Freezing one spin at a time: a lower bound for a Möbius ladder with 3 rungs in the attractive Hubbard model

The six sites have one orbital each, and the nine bonds are 1–2–3–4–5–6, 1–4, 1–6, 2–5 and 3–6. The Hamiltonian is H = −t Σ hᵢⱼ + U Σ nᵢ↑nᵢ↓, where hᵢⱼ = Σσ (c†ᵢσ cⱼσ + h.c.) hops along a bond. Here t = 1 and U = −2, so energies are in units of t.

We bound E₀, the lowest energy of this finite lattice model with four electrons, from below using only 6×6 matrices.

Bounds are rounded outwards (lower ones down, upper ones up), unless marked “about”. Percentages come from the printed numbers.

The one-electron levels are ±3 and 0 (four times), so four free electrons leave an open shell, with two in the four orbitals at 0. Minimizing the one-body part and the interaction separately gives about −10.00. From above, the best determinant found gives −8.147 and a numerical eigenvector of spin 0 over 225 determinants gives E₀ ≤ −8.551, a correlation energy of 0.404.

Every multiplet has a state with two electrons of each spin. Write H = H↑ + H↓, where H↑ has the up spins' one-body terms and half of the interaction. The down electrons don't move in H↑ (a Falicov–Kimball model), so its minimum is found by freezing them on two sites, lowering those by 1, and filling the lowest two levels. H↓ has the same minimum. There are 15 patterns, in 2 symmetry classes, and all were bounded in interval arithmetic in <0.01 s. A bond is cut if just one of its ends holds a frozen electron.

frozen on | equivalent patterns | bonds cut | moving electrons there | energy ≥
{1, 3} | 6 | 6 | 1.45 | −4.3924
{1, 2} | 9 | 4 | 1.29 | −4.1463

With {1, 3} frozen, the filled levels are −3.392 and −1, and the next is −0.325. No pattern cuts more than its six bonds. Before rounding, the filled levels add up to the table's first energy, so E₀ ≥ 2×(−4.3924) = −8.7848. That closes 84% of the distance from −10.00 to the upper bound and leaves 58% of the correlation energy. A term Σ wᵢ(nᵢ↑ − nᵢ↓) can be moved from one half to the other, but all sites are equivalent and the bound is concave in w, so that gains nothing. For other U and electron numbers N the same steps give:

U | N | a lowest pattern at w = 0 | bonds cut | E₀ ≥ | E₀ ≤ (determinant)
−4 | 4 | {1, 3} | 6 | −11.820 | −10.766
0.5 | 4 | {1, 2} | 4 | −5.843 | −5.756
2 | 4 | {1, 2} | 4 | −5.465 | −5.108
4 | 4 | {1, 2} | 4 | −5.124 | −4.440
8 | 4 | {1, 2} | 4 | −4.745 | −3.773
16 | 4 | {1, 2} | 4 | −4.434 | −3.400
−2 | 2 | {1} | 3 | −6.436 | −6.333
−2 | 6 | {1, 3, 5} | 9 | −11.083 | −10.497
−2 | 8 | {1, 2, 3, 5} | 6 | −12.785 | −12.147
−2 | 10 | {1, 2, 3, 4, 5} | 3 | −14.436 | −14.333